Testing nine moments of four fermion modes

The c are fermion operators, and n = c†c. Does any state have these means?
  (a) ⟨n₁⟩ = 0.38, ⟨n₂⟩ = 0.42, ⟨n₄⟩ = 0.48, ⟨n₁n₂⟩ = 0.12, ⟨n₁n₃⟩ = 0.18, ⟨n₂n₄⟩ = 0.08, ⟨n₂c†₁c₃⟩ = 0.22, ⟨n₄c†₁c₂⟩ = 0.18, ⟨n₄c†₁c₃⟩ = −0.16
  (b) ⟨n₁⟩ = 0.96, ⟨n₂⟩ = 0.32, ⟨n₄⟩ = 0.36, ⟨n₁n₂⟩ = 0.24, ⟨n₁n₃⟩ = 0.56, ⟨n₂n₄⟩ = 0.24, ⟨n₂c†₁c₃⟩ = 0.04, ⟨n₄c†₁c₂⟩ = 0.08, ⟨n₄c†₁c₃⟩ = −0.24
  (c) ⟨n₁⟩ = 0.1, ⟨n₂⟩ = 1, ⟨n₄⟩ = 0.9, ⟨n₁n₂⟩ = 0.05, ⟨n₁n₃⟩ = 0, ⟨n₂n₄⟩ = 0.8, ⟨n₂c†₁c₃⟩ = −0.05, ⟨n₄c†₁c₂⟩ = 0.2, ⟨n₄c†₁c₃⟩ = 0.25
  (d) ⟨n₁⟩ = 0.25, ⟨n₂⟩ = 0.55, ⟨n₄⟩ = 0.3, ⟨n₁n₂⟩ = 0.05, ⟨n₁n₃⟩ = 0.2, ⟨n₂n₄⟩ = 0.05, ⟨n₂c†₁c₃⟩ = −0.15, ⟨n₄c†₁c₂⟩ = 0.1, ⟨n₄c†₁c₃⟩ = −0.1

(a) For A = x₁·c†₁c₂ + x₂·n₂ + x₃·c†₃c₁ + x₄·n₄ with real x, every state has ⟨A†A⟩ = xᵀMx ≥ 0 (the G condition). Here Mᵢⱼ is the real part of ⟨Oᵢ†Oⱼ⟩, for the operators O in A. The given means are real, so the adjoint of each operator has the same mean:
  M₁₁ = ⟨n₂⟩ − ⟨n₁n₂⟩; M₁₂ = 0; M₁₃ = 0; M₁₄ = ⟨n₄c†₁c₂⟩
  M₂₂ = ⟨n₂⟩; M₂₃ = ⟨n₂c†₁c₃⟩; M₂₄ = ⟨n₂n₄⟩
  M₃₃ = ⟨n₁⟩ − ⟨n₁n₃⟩; M₃₄ = ⟨n₄c†₁c₃⟩
  M₄₄ = ⟨n₄⟩
With the given numbers, M = [[0.3, 0, 0, 0.18], [0, 0.42, 0.22, 0.08], [0, 0.22, 0.2, −0.16], [0.18, 0.08, −0.16, 0.48]]. No principal 2 × 2 minor is negative. Completing squares,
  50xᵀMx = (3/5)(5x₁ + 3x₄)² + (1/10)(11x₂ + 10x₃ − 8x₄)² + (1/305)(64x₂ + 61x₄)² − (2763/610)x₂².

The squared forms are independent, so a negative coefficient makes xᵀMx negative for some x, and no state has these means. For example, A = n₂ − n₄ + c†₁c₂ − 2c†₃c₁ demands 4⟨n₁⟩ + 2⟨n₂⟩ + ⟨n₄⟩ − ⟨n₁n₂⟩ − 4⟨n₁n₃⟩ − 2⟨n₂n₄⟩ − 4⟨n₂c†₁c₃⟩ − 2⟨n₄c†₁c₂⟩ + 4⟨n₄c†₁c₃⟩ ≥ 0, but 4·0.38 + 2·0.42 + 0.48 − 0.12 − 4·0.18 − 2·0.08 − 4·0.22 − 2·0.18 + 4·(−0.16) = −0.04.

(b) With the given numbers, M = [[0.08, 0, 0, 0.08], [0, 0.32, 0.04, 0.24], [0, 0.04, 0.4, −0.24], [0.08, 0.24, −0.24, 0.36]]. Completing squares,
  25xᵀMx = 2(x₁ + x₄)² + (1/7)(6x₂ − 6x₃ + 7x₄)² + (1/140)(20x₂ + 43x₃)² − (167/20)x₃².

No state has these means: A = n₂ − n₄ + c†₁c₂ − c†₃c₁ demands ⟨n₁⟩ + 2⟨n₂⟩ + ⟨n₄⟩ − ⟨n₁n₂⟩ − ⟨n₁n₃⟩ − 2⟨n₂n₄⟩ − 2⟨n₂c†₁c₃⟩ − 2⟨n₄c†₁c₂⟩ + 2⟨n₄c†₁c₃⟩ ≥ 0, but 0.96 + 2·0.32 + 0.36 − 0.24 − 0.56 − 2·0.24 − 2·0.04 − 2·0.08 + 2·(−0.24) = −0.04.

(c) With the given numbers, M = [[0.95, 0, 0, 0.2], [0, 1, −0.05, 0.8], [0, −0.05, 0.1, 0.25], [0.2, 0.8, 0.25, 0.9]]. Completing squares,
  20xᵀMx = (1/19)(19x₁ + 4x₄)² + (1/2)(−x₂ + 2x₃ + 5x₄)² + (1/78)(39x₂ + 37x₄)² − (9554/741)x₄².

No state has these means: A = n₂ − n₄ + c†₃c₁ demands ⟨n₁⟩ + ⟨n₂⟩ + ⟨n₄⟩ − ⟨n₁n₃⟩ − 2⟨n₂n₄⟩ + 2⟨n₂c†₁c₃⟩ − 2⟨n₄c†₁c₃⟩ ≥ 0, but 0.1 + 1 + 0.9 − 2·0.8 + 2·(−0.05) − 2·0.25 = −0.2.

(d) With the given numbers, M = [[0.5, 0, 0, 0.1], [0, 0.55, −0.15, 0.05], [0, −0.15, 0.05, −0.1], [0.1, 0.05, −0.1, 0.3]]. Completing squares,
  20xᵀMx = (2/5)(5x₁ + x₄)² + (−3x₂ + x₃ − 2x₄)² + (1/2)(2x₂ − 5x₄)² − (109/10)x₄².

No state has these means: A = n₂ + n₄ + 3c†₃c₁ demands 9⟨n₁⟩ + ⟨n₂⟩ + ⟨n₄⟩ − 9⟨n₁n₃⟩ + 2⟨n₂n₄⟩ + 6⟨n₂c†₁c₃⟩ + 6⟨n₄c†₁c₃⟩ ≥ 0, but 9·0.25 + 0.55 + 0.3 − 9·0.2 + 2·0.05 + 6·(−0.15) + 6·(−0.1) = −0.1.